Two-electron density-matrix bounds for doublet CrF₃, (7e, 8o)

The model geometry, chosen for the doublet, is planar C2v, with these bond lengths in Å: Cr–F1, Cr–F2 1.70; Cr–F3 1.70. Angle: F1–Cr–F2 114°. H is the Coulomb Hamiltonian of 7 electrons in the 8 natural orbitals of a ²A₂ CASSCF/cc-pVDZ solution, with 22 inner orbitals (11 a₁, 1 a₂, 4 b₁, 6 b₂) kept full. This finite model is defined by its integrals in double precision, and its lower bounds say nothing about the continuum.

Orbitals (C2v labels; main atomic weights; outer means beyond the valence shells):
1 (a₁): mixed; F1/F2 2p 67%, Cr 3d 17%
2 (b₂): σ(Cr–F1, Cr–F2); F1/F2 2p 75%, Cr 3d 19%
3 (a₁), 4 (a₂), 5 (b₁): Cr 3d
6 (b₂): σ*(Cr–F1, Cr–F2); Cr 3d 75%, F1/F2 2p 15%
7 (a₁): σ*(Cr–F3); Cr 3d 78%, F1/F2 2p 12%
8 (a₁): partly outer Cr d

The determinant Φ with occupations |22210000⟩ and unpaired spins up lies at −1341.6673 hartree. E is H's lowest doublet eigenvalue, in millihartree (mEh) from there, and −E will be called the correlation energy. How closely does each positivity condition bound E, and what does it forbid?

Energy bounds are rounded outwards (lower ones down, upper ones up). The gaps and percentages that follow come from the printed numbers, and are rounded down where marked ≥.

⟨H⟩ is linear in the one- and two-electron density matrices (the moments), so its minimum under conditions that every state obeys is a lower bound, here certified in interval arithmetic. The minimizing moments are called the optimum. With annihilators a, occupations n = a†a and their total N, ⟨B†B⟩ ≥ 0 for any linear combination B of monomials aa (D), a†a† (Q) or a†a (G). For aaa (T1) or a†aa (T2), the three-electron terms cancel in ⟨B†B + BB†⟩ ≥ 0. With S_z = S = 1/2, the sum rules are ⟨X(N↑ − 4)⟩ = ⟨X(N↓ − 3)⟩ = ⟨XS₊⟩ = 0 for X = 1 or a†a. They fix 6 ↑↑, 12 ↑↓ and 3 ↓↓ electron pairs, and 6, 20 and 10 hole pairs. The 840 distinct moments fill blocks of these sizes.
operators | A₁ | A₂ | B₁ | B₂
D, Q, ΔS_z = 0 | 22 | 12 | 12 | 18
D, Q, ΔS_z = ±1 | 7 | 6 | 6 | 9
G, ΔS_z = 0 | 44 | 24 | 24 | 36
G, ΔS_z = ±1 | 22 | 12 | 12 | 18
T1, ΔS_z = ±1/2 | 58 | 52 | 52 | 62
T1, ΔS_z = ±3/2 | 10 | 15 | 15 | 16
T2, ΔS_z = ±1/2 | 206 | 164 | 164 | 202
T2, ΔS_z = ±3/2 | 58 | 52 | 52 | 62

H couples Φ by V = 19 mEh to a function with occupations |22012000⟩ that lies Δ = 3 above it, so those two alone reach about Δ/2 − √(V² + Δ²/4) = −18. Full CI (574 ²A₂ functions) gives a state Ψ with the leading weights |22210000⟩ 0.839, |22012000⟩ 0.085, |22101100⟩ 0.024, |22110010⟩ 0.011, |22010020⟩ 0.0072, |11210110⟩ 0.0069 and occupations 1.981, 1.977, 1.752, 0.974, 0.198, 0.055, 0.046, 0.017. Another doublet lies only about 5.2 mEh higher, so an optimum may resemble a mixture of states more than Ψ. Ψ proves E ≤ −63.820 and is numerically exact, so a lower bound's gap to that is its own slack. Among cheaper upper bounds, CISD (74 functions) gives −57.1, CISDT (243 functions) gives −61.5 and CISDTQ (451 functions) gives −63.45, with excitations counted by orbital occupations.

In the ladder, Pauli caps each spin orbital at one electron. An eigenvalue is the least value of a condition's mean square over B with coefficients of norm 1, and the last column has those below −10⁻⁵ of the next two conditions, at each optimum.
conditions | E ≥ | gap | gap over −E | seconds | eigenvalues
D | −2582 | 2518.18 | 3946% | 0.7 | Q −2.4, G −8.5
D+Pauli | −2488 | 2424.18 | 3798% | 0.6 | Q −1.0, G −4.2
DQ | −485 | 421.18 | 660% | 0.6 | G −1.4, T1 −0.32
DG | −86.4 | 22.58 | 35% | 1.1 | Q −0.019, T1 −0.061
DQG | −75.48 | 11.66 | 18% | 1.3 | T1 −0.034, T2 −0.039
DQG+T1 | −70.27 | 6.45 | 10% | 2.8 | T2 −0.013
DQG+T2 | −64.614 | 0.794 | 1.2% | 14 | T1 −0.00077
DQG+T1+T2 | −64.580 | 0.760 | 1.2% | 16 | –

D alone lets orbital 2 [σ(Cr–F1, Cr–F2)] hold 3.06 electrons, and Pauli closes 3.7% of the D gap.

The D+Pauli optimum violates Q, for example on orbitals 1 [mixed] and 2 [σ(Cr–F1, Cr–F2)]. For B = a†₁↑a†₂↑, B†B = (1−n₁↑)(1−n₂↑) = 1 − n₁↑ − n₂↑ + n₁↑n₂↑ has the mean 0.002 in Ψ, but −0.766 in that optimum. In all, Q closes 83% of the D+Pauli gap. Imposing this inequality alone gives E ≥ −2464, or 1.2% of the gain from Q. All of Q on these 2 orbitals gives E ≥ −2231, or 13% of that gain.

The DQ optimum violates G, for example on orbitals 4, 5 [Cr 3d]. For B = a†₅↑a₄↓, B†B = n₄↓(1−n₅↑) = n₄↓ − n₄↓n₅↑ has the mean 0.009 in Ψ, but −0.144 in that optimum. In all, G closes 97% of the DQ gap. Imposing this inequality alone gains next to nothing. All of G on these 2 orbitals gives E ≥ −477, or 2.0% of the gain from G.

The DG optimum violates Q, for example on orbitals 1 [mixed] and 7 [σ*(Cr–F3)]. For B = a†₁↑a†₇↑, B†B = (1−n₁↑)(1−n₇↑) = 1 − n₁↑ − n₇↑ + n₁↑n₇↑ has the rounded mean 0.000 in Ψ, but −0.015 in that optimum. In all, Q closes 48% of the DG gap. Imposing this inequality alone gives E ≥ −84.8, or 15% of the gain from Q. All of Q on these 2 orbitals gives E ≥ −83.53, or 26% of that gain.

The DQG optimum violates T1, for example on orbitals 3, 4, 5 [Cr 3d], 6 [σ*(Cr–F1, Cr–F2)] and 7 [σ*(Cr–F3)]. Take B₁ = a₇↑a₆↑a₃↑ and B₂ = a₅↑a₄↑a₃↑ (braces are anticommutators).
rounded mean of | Ψ | DQG
{B₁†, B₁} = n₃↑n₆↑n₇↑ + (1−n₃↑)(1−n₆↑)(1−n₇↑) = 1 − n₃↑ − n₆↑ − n₇↑ + n₃↑n₆↑ + n₃↑n₇↑ + n₆↑n₇↑ | 0.093 | 0.291
{B₂†, B₂} = n₃↑n₄↑n₅↑ + (1−n₃↑)(1−n₄↑)(1−n₅↑) | 0.001 | 0.013
{B₁†, B₂} = [n₃↑ + (1−n₃↑)]a†₆↑a†₇↑a₅↑a₄↑ = a†₆↑a†₇↑a₅↑a₄↑ | 0.007 | 0.077
In the last column the cross term's size exceeds the Cauchy–Schwarz limit √(0.291×0.013) = 0.062. For B = B₁ − 3B₂, ⟨B†B + BB†⟩ = 0.291 + 9×0.013 − 6×0.077 = −0.054, against 0.060 in Ψ. In all, T1 closes 45% of the DQG gap. Imposing this 2×2 block alone gives E ≥ −75.26, or 4.2% of the gain from T1. All of T1 on these 5 orbitals gives E ≥ −74.41, or 21% of that gain.

The DQG optimum violates T2, for example on orbitals 3, 4, 5 [Cr 3d] and 7 [σ*(Cr–F3)]. Take B₁ = a†₄↓a₇↑a₅↑, B₂ = a†₄↓a₅↑a₃↑ and B₃ = a†₅↓a₇↑a₄↑, with {B₂†, B₃} = 0.
rounded mean of | Ψ | DQG
{B₁†, B₁} = (1−n₄↓)n₅↑n₇↑ + n₄↓(1−n₅↑)(1−n₇↑) = n₄↓ − n₄↓n₅↑ − n₄↓n₇↑ + n₅↑n₇↑ | 0.002 | 0.049
{B₂†, B₂} = n₃↑(1−n₄↓)n₅↑ + (1−n₃↑)n₄↓(1−n₅↑) | 0.005 | 0.047
{B₃†, B₃} = n₄↑(1−n₅↓)n₇↑ + (1−n₄↑)n₅↓(1−n₇↑) | 0.021 | 0.022
{B₁†, B₂} = −[(1−n₄↓)n₅↑ − n₄↓(1−n₅↑)]a†₇↑a₃↑ = (n₄↓ − n₅↑)a†₇↑a₃↑ | 0.001 | 0.042
{B₁†, B₃} = −[n₇↑ + (1−n₇↑)]a†₅↑a†₅↓a₄↓a₄↑ = −a†₅↑a†₅↓a₄↓a₄↑ | 0.000 | 0.030
For B = B₁ − B₂ − B₃, the last column gives ⟨B†B + BB†⟩ = 0.049 + 0.047 + 0.022 − 2×0.042 − 2×0.030 = −0.026, against 0.026 in Ψ. In all, T2 closes 93% of the DQG gap. Imposing this 3×3 block alone gives E ≥ −75.39, or 0.8% of the gain from T2. All of T2 on these 4 orbitals gives E ≥ −75.13, or 3.2% of that gain.

The DQG+T1 optimum violates T2, for example on orbitals 3 [Cr 3d] and 8 [partly outer Cr d]. For B = a†₈↓a₈↑a₃↑, {B†, B} = n₃↑n₈↑(1−n₈↓) + (1−n₃↑)(1−n₈↑)n₈↓ = n₈↓ + n₃↑n₈↑ − n₃↑n₈↓ − n₈↑n₈↓ has the mean 0.0005 in Ψ, but −0.0011 in that optimum. In all, T2 closes 88% of the DQG+T1 gap. Imposing this inequality alone gives E ≥ −70.16, or 1.9% of the gain from T2. All of T2 on these 2 orbitals gives E ≥ −70.13, or 2.5% of that gain.

The optima's moments, here and above, are uncertified. In this selection, n with no arrow counts both spins, and S is an orbital's spin.
rounded mean of | Ψ | DQG+T1+T2 | DQG+T1 | DQG | DQ
n₁ | 1.981 | 1.980 | 1.976 | 1.972 | 1.598
n₂ | 1.977 | 1.976 | 1.973 | 1.968 | 1.617
n₃ | 1.752 | 1.730 | 1.498 | 1.376 | 1.527
n₄ | 0.974 | 0.973 | 0.975 | 0.966 | 0.722
n₅ | 0.198 | 0.219 | 0.433 | 0.548 | 0.439
n₆ | 0.055 | 0.057 | 0.065 | 0.070 | 0.389
n₇ | 0.046 | 0.048 | 0.064 | 0.082 | 0.408
n₈ | 0.017 | 0.017 | 0.017 | 0.018 | 0.299
a†₅↑a†₅↓a₃↓a₃↑ | −0.271 | −0.276 | −0.175 | −0.121 | −0.020
a†₇↑a†₇↓a₃↓a₃↑ | −0.078 | −0.077 | −0.068 | −0.057 | −0.066
a†₈↑a†₈↓a₃↓a₃↑ | −0.058 | −0.058 | −0.058 | −0.058 | −0.216
S₃·S₆ | −0.013 | −0.012 | −0.008 | −0.015 | −0.013
S₃·S₅ | −0.011 | −0.013 | −0.135 | −0.154 | 0.020

So −64.580 ≤ E ≤ −63.820. CISD provably holds at least 57.1/75.48 ≥ 75.6% of the correlation energy by DQG, and 57.1/64.580 ≥ 88.4% by DQG+T1+T2.